Weighted clusters for the spin-1/2 Heisenberg model on the kagome lattice with centred triangles, J = (1, 1)

Spins 1/2 sit on the infinite kagome lattice with centred triangles. Its 2D cell has five sites (A1 to A3, B1, B2), and A2(0,1) is A2 shifted by (0,1) cells. Each cell's twelve bonds form two symmetry classes:
class 1, J₁ = 1: A1–A2, A1–A2(0,1), A1–A3, A1–A3(−1,1), A2–A3, A2–A3(−1,0) (making a connected net)
class 2, J₂ = 1: A1–B1, A1–B2(0,1), A2–B1, A2–B2, A3–B1, A3–B2(1,0) (spokes, making a connected net)
H = Σ J Sᵢ·Sⱼ counts each bond once, with ħ = 1. Bound the ground-state energy per site, e.

Bounds are rounded outwards (lower ones down, upper ones up), and a tiny safety margin can shift even round values. Unless stated otherwise, gaps and percentages come from the printed numbers.

Let c₁, c₂ be the means of ⟨S·S⟩ over each class. Then e = 1.2 c₁ + 1.2 c₂. Adding angular momenta shows 3c₁ ≥ −3/4 on a triangle (A1, A2, A3) and c₁ + 2c₂ ≥ −3/4 on a triangle (A1, A3, B1). Multiplying by 0.2 and 0.6 and summing gives e ≥ −0.6000.

Any state bounds e from above. These repeat a unit along the given cell vectors, perhaps with commuting or disjoint gates on top, so that interval arithmetic can evaluate them on the infinite lattice.
optimized unit | repeated by | e ≤
five unentangled spins | (1,0) (0,1) | −0.2 + 10⁻⁶
five spins with 12 commuting gates exp(−iθSᶻSᶻ), one a bond, in local axes | (1,0) (0,1) | −0.3690
one 16-site and one 4-site cluster | (2,−2) (1,1) | −0.3913
one 15-site cluster joined by three 4-site gates | (1,1) (1,−2) | −0.4084

For Anderson's cluster bound, spread one cell's total couplings, 6 for c₁ and 6 for c₂, over the matching terms in a cluster, to make an operator W. Averaged over its symmetry copies, ⟨W⟩ = 5e in the ground state, so e ≥ λ/5 for its lowest eigenvalue λ. The weights can be tuned, and other terms added with weights that cancel over equivalent places, since neither changes that average. These are five of 45 clusters tried with tuned weights, each the best trade-off of bound and simplicity in its size range, except IV, picked as a weaker contrast:
I, B1 with its three neighbours and one further site: B1, A1, B2(0,1), A2, A3
II, A1 with its six neighbours: A1, B1, B2(0,1), A2, A3, A2(0,1), A3(−1,1)
III, B1 with its three neighbours and seven further sites: B1, A1, A2, A3, B2, B2(1,0), A2(1,0), A3(−1,0), A1(0,−1), A1(1,−1), B2(0,1)
IV, a class-1 triangle with nine of its ten neighbours: A1, A2, A3, B2, B2(1,0), B2(0,1), A1(0,−1), A2(1,0), A2(0,1), A3(−1,0), A1(1,−1), A3(−1,1)
V, A1 with its six neighbours and six further sites: A1, B1, A2, A3, B2(0,1), A2(0,1), A3(−1,1), B1(−1,1), A2(−1,1), A1(−1,1), B2, A3(−1,0), A1(0,−1)

The table has certified lower bounds on e, with the number of free weights in brackets. The gap is from a row's best bound to the best trial state's energy, relative to that energy's magnitude, 0.4084.
cluster | sites | bonds by class | equal weights | tuned weights | added pair terms | added four-site terms | gap | seconds
I | 5 | 3+4 | −0.6001 | −0.5649 (3) | none free | −0.5649 (4) | 38% | 0.1
II | 7 | 6+6 | −0.5001 | −0.4628 (2) | none free | −0.4628 (3) | 13% | <0.1
III | 11 | 9+10 | −0.5376 | −0.4599 (9) | −0.4585 (19) | not run | 12% | 0.9
IV | 12 | 12+9 | −0.5527 | −0.5318 (3) | none free | −0.5195 (7) | 27% | 0.9
V | 13 | 12+12 | −0.4928 | −0.4551 (10) | −0.4529 (27) | not run | 11% | 6
On V, tuned weights close 45% of the gap from −0.4928 and added pair terms 2.6%. The 11 sites of III beat the 12 of IV by 0.061.

Number the sites of V from 1 to 13. Each row's terms share its weight evenly.
for | terms | equal weight | mean in a ground state of that W | tuned weight
c₁ | 1–3, 1–7 | 1 | −0.384 | 2.047
c₁ | 1–4, 1–6 | 1 | 0.000 | 1.184
c₁ | 3–4, 6–7 | 1 | 0.000 | 0.959
c₁ | 3–12, 7–9 | 1 | −0.178 | 0.819
c₁ | 3–13, 7–10 | 1 | −0.300 | 0.818
c₁ | 9–10, 12–13 | 1 | −0.132 | 0.173
c₂ | 1–2, 1–5 | 1 | 0.000 | 1.851
c₂ | 2–3, 5–7 | 1 | 0.000 | 1.59
c₂ | 2–4, 5–6 | 1 | −0.750 | 0.781
c₂ | 3–11, 7–8 | 1 | −0.102 | 1.082
c₂ | 8–9, 11–12 | 1 | −0.388 | 0.348
c₂ | 8–10, 11–13 | 1 | −0.230 | 0.348
Equal weights let c₂ be −0.750 on 2–4 but 0.000 on the equivalent 2–3. Tuning gives these two terms the weights 0.39 and 0.80, and both means become −0.238 in a mixture of the tuned W's lowest states. For total Sᶻ = 1/2, 3/2, 5/2, 7/2, 9/2, W's lowest levels are −2.2752, −2.2751, −2.2636, −2.2636, −1.5144, and no other sector goes below the least of them. With these rounded weights, interval Cholesky factorization proves W ≥ −2.2752, so e ≥ −0.4551.

That optimum still tells apart operators that the lattice makes equivalent. Added terms equalize the sets (a) and (b) in turn, each the best of up to four tried, using nine of the 17 further free weights.
set | added terms | mean just before its turn | weight
(a) | S·S on 1–8, 1–11 | 0.082 | 0.061
(a) | S·S on 2–6, 4–5 | 0.021 | −0.147
(a) | S·S on 2–7, 3–5 | 0.058 | 0.137
(a) | S·S on 2–12, 5–9 | 0.030 | −0.01
(a) | S·S on 2–13, 5–10 | 0.030 | −0.036
(a) | S·S on 4–11, 6–8 | 0.010 | −0.005
(b) | S·S on 1–9, 1–12 | 0.021 | 0.035
(b) | S·S on 3–7 | −0.034 | 0.078
(b) | S·S on 4–6 | −0.139 | −0.094
(b) | S·S on 4–13, 6–10 | −0.0002 | −0.02
(b) | S·S on 9–12 | −0.074 | 0.001
The twelve earlier weights are now 2.033, 1.227, 0.995, 0.782, 0.775, 0.188, 1.847, 1.508, 0.883, 1.05, 0.353, 0.359. With this rounding, W ≥ −2.2665, so e ≥ −0.4533, a gain of 0.0018. With unrounded weights, the two steps bring 40% and 60% of the gain. The table's −0.4529 comes from a separate certificate, with all 27 free weights tuned to seven decimals.

The best lower bound is the table's entry for V with added pair terms, whose certificate isn't printed. So −0.4529 ≤ e ≤ −0.4084, which is 0.2084 to 0.2529 below the unentangled state's −0.2. Diagonalizing 20 sites with periods (2,−2) (1,1) gives an uncertified −0.4344.
uncertified mean | optimum of cluster V | best trial state | difference × coefficient in e
c₁ | −0.1446 | −0.1163 | 0.0340
c₂ | −0.2328 | −0.2240 | 0.0106
The last column adds up to 0.0446, which differs from cluster V's gap of 0.0445 owing to rounding.

Retuning cluster V, without added terms, at other values of J₂ gives these bounds, beside its uncertified means:
J₂ | e ≥ | c₁ | c₂
0.25 | −0.3021 | −0.23 | −0.09
0.5 | −0.3381 | −0.21 | −0.15
0.75 | −0.3898 | −0.18 | −0.20
1.25 | −0.5306 | −0.11 | −0.27
1.5 | −0.6130 | −0.09 | −0.28
2 | −0.7888 | −0.05 | −0.30
Used as a trial state at another J₂, the original ground state has energy e + (1.2 c₂)(J₂ − 1), which can't be below that row's bound. Since e ≤ −0.4084, J₂ = 2 gives c₂ ≥ (−0.7888 + 0.4084)/1.2 ≥ −0.317 and J₂ = 0.25 gives c₂ ≤ (−0.3021 + 0.4084)/(−0.9) ≤ −0.118.